Confining the equilibrium size of ¹A₁′ in two electrons on five charges 3/4 (regular pentagon)

Two electrons move in the continuum around fixed point charges: X(1), X(2), X(3), X(4) and X(5) go round a regular pentagon of side R. In atomic units Ĥ = h₁ + h₂ + 1/r₁₂ + C/R, with h = −∇²/2 − (3/4)/r_X(1) − (3/4)/r_X(2) − (3/4)/r_X(3) − (3/4)/r_X(4) − (3/4)/r_X(5). Here C/R is the centres' exact repulsion, so C is 5·(9/16)/1 + 5·(9/16)/1.618 ≈ 4.551. The point group is D5h, with X(1) at (0.85, 0, 0)R and the others placed by symmetry. E(R) is the lowest level in ¹A₁′ (totally symmetric). Where is its minimum, with the shape held fixed?

Bounds are rounded outwards (lower ones down, upper ones up), C is rounded down in the bound for small R, and each chord's constant term comes from its rounded slope. Gaps and percentages come from the printed numbers, and the gaps are rounded up.

At each size, h is replaced by certified lower bounds on its levels, and 1/r₁₂ by the smaller (Q r₁₂ Q)⁻¹ on a set Q of orbital pairs. That is Bazley's lower bound on E, and it also gives a ρ below the next level. A normalized ψ of K correlated Gaussians gives the upper bound λ, with residual r = (Ĥ − λ)ψ. For a shift c that makes Ĥ + c positive, (Ĥ − E)(Ĥ − ρ)/(Ĥ + c) ≥ 0. This weighted form of Temple's inequality puts E within the gap μ(ρ + c)/(ρ − λ) of λ, for a certified μ ≥ ⟨r|(Ĥ + c)⁻¹|r⟩, rounded up far enough to cover the rounding of λ. An uncertified scan with a small basis locates the well and guides the choice of sizes. At R = 2.4, where ρ = −0.123 and c = 1.974:

K | λ | weighted gap
8 | −0.66998 | 0.00297·1.851/0.54698 ≤ 0.01006
16 | −0.67087 | 0.000514·1.851/0.54787 ≤ 0.00174
32 | −0.671042 | 6.76×10⁻⁵·1.851/0.548042 ≤ 0.000229
64 | −0.6710634 | 6.26×10⁻⁶·1.851/0.5480634 ≤ 0.0000212
128 | −0.67106531 | 6.46×10⁻⁷·1.851/0.54806531 ≤ 0.00000219

The well's lowest upper bound is U = −0.67106531, at R = 2.4. Other sizes, each with its own c, can do with fewer Gaussians where they lie well above that:

R | Bazley | ρ | K | λ | weighted gap | best lower bound L | seconds
0.9 | −0.0023 | 1.439 | 8 | 0.03331 | 0.00256·4.983/1.40569 ≤ 0.00908 | 0.02423 | 7.7
1.8 | −0.6482 | 0.072 | 16 | −0.63645 | 0.000454·2.444/0.70845 ≤ 0.00157 | −0.63802 | 7.7
2.25 | −0.6766 | −0.112 | 64 | −0.6695557 | 5.80×10⁻⁶·1.876/0.5575557 ≤ 0.0000196 | −0.6695753 | 33
2.37 | −0.6781 | −0.112 | 128 | −0.67099542 | 6.53×10⁻⁷·1.858/0.55899542 ≤ 0.00000218 | −0.67099760 | 93
2.395 | −0.6782 | −0.122 | 128 | −0.67106080 | 7.08×10⁻⁷·1.848/0.54906080 ≤ 0.00000239 | −0.67106319 | 100
2.4 | −0.6781 | −0.123 | 128 | −0.67106531 | 6.46×10⁻⁷·1.851/0.54806531 ≤ 0.00000219 | −0.67106750 | 110
2.415 | −0.6780 | −0.129 | 128 | −0.67106215 | 6.60×10⁻⁷·1.837/0.54206215 ≤ 0.00000224 | −0.67106439 | 90
2.435 | −0.6778 | −0.136 | 128 | −0.67102037 | 7.33×10⁻⁷·1.826/0.53502037 ≤ 0.00000251 | −0.67102288 | 87
2.53 | −0.6764 | −0.167 | 64 | −0.6702902 | 6.20×10⁻⁶·1.785/0.5032902 ≤ 0.0000220 | −0.6703122 | 27
2.95 | −0.6638 | −0.268 | 32 | −0.659988 | 7.91×10⁻⁵·1.66/0.391988 ≤ 0.000335 | −0.660323 | 10
4.7 | −0.5968 | −0.417 | 8 | −0.5932 | 0.00355·1.725/0.1762 ≤ 0.0348 | −0.5968 | 5.3
10 | −0.5390 | −0.499 | 8 | −0.5358 | 0.000462·2.346/0.0368 ≤ 0.0295 | −0.5390 | 12
21 | −0.5479 | −0.531 | 32 | −0.529 | no bound | −0.5479 | 15
45 | −0.5558 | −0.548 | 8 | −0.5468 | no bound | −0.5558 | 6.7

Scaling lengths by R turns R²Ĥ into a kinetic energy plus R times a fixed potential, so R²E is concave and lies above its chords. Between sizes a and b, R²(E − U) is therefore at least its own chord less |U|(R − a)(b − R). Give each size with L > U the reach w = R√((L − U)/|U|), rounded down. By Cauchy–Schwarz, E stays above U between two sizes whose reaches add up to more than the step between them:

R | L − U | w | w + next w, against the step
0.9 | 0.69529531 | 0.916 | 1.315 > 0.9
1.8 | 0.03304531 | 0.399 | 0.505 > 0.45
2.25 | 0.00149001 | 0.106 | 0.1298 > 0.12
2.37 | 0.00006771 | 0.0238 | 0.02805 > 0.025
2.395 | 0.00000212 | 0.00425 | —
2.4 | −0.00000219 | no reach | —
2.415 | 0.00000092 | 0.00282 | 0.02212 > 0.02
2.435 | 0.00004243 | 0.0193 | 0.104 > 0.095
2.53 | 0.00075311 | 0.0847 | 0.4577 > 0.42
2.95 | 0.01074231 | 0.373 | 1.933 > 1.75
4.7 | 0.07426531 | 1.56 | 5.99 > 5.3
10 | 0.13206531 | 4.43 | 13.42 > 11
21 | 0.12316531 | 8.99 | 27.59 > 24
45 | 0.11526531 | 18.6 | —

For small R, uniting the centres and dropping the electrons' repulsion (1s², charge 15/4) gives E ≥ −14.0625 + 4.5507/R, which is at least 1.10 up to R = 0.3. Its reach there is 0.487, and 1.403 > 0.6 joins it to R = 0.9. For large R, the lowest level of h is above −0.3352 at R = 45 and never falls on stretching (Lieb and Simon), so from there on E ≥ −0.6704 > U. Over all R, then, E is lowest between R = 2.395 and 2.415 (±0.42%). The chords there, rounded down to R²E ≥ 3.86916268 − 3.22271312R and 3.88660512 − 3.22998080R, keep E above −0.6710676 and −0.6710726, so that minimum is in [−0.6710726, −0.67106531]. E is at least −0.5390 at R = 10 and down to −0.5468 or less at 45, so a barrier separates the well from the latter size. Scaling a trial function of kinetic energy T from its own size a gives E(R) ≤ T(a/R)² + (λ − T)(a/R). That is weakest between R = 10 and 21, where T = 0.5391 and 0.5622, and keeps E below −0.461 all the way. So the barrier is between 0.13206531 and 0.2100726 high. The minimum is between 0.10856531 and 0.1085726 below separated centres with one 1s electron on a charge 3/4 and one 1s electron on another charge 3/4 (−9/32 − 9/32 = −0.5625), a depth known to ±0.0034%. Other ways of breaking up, or of changing shape, may lie lower. Bazley's bounds alone first exceed U at R = 1.8 and 2.95, going outwards.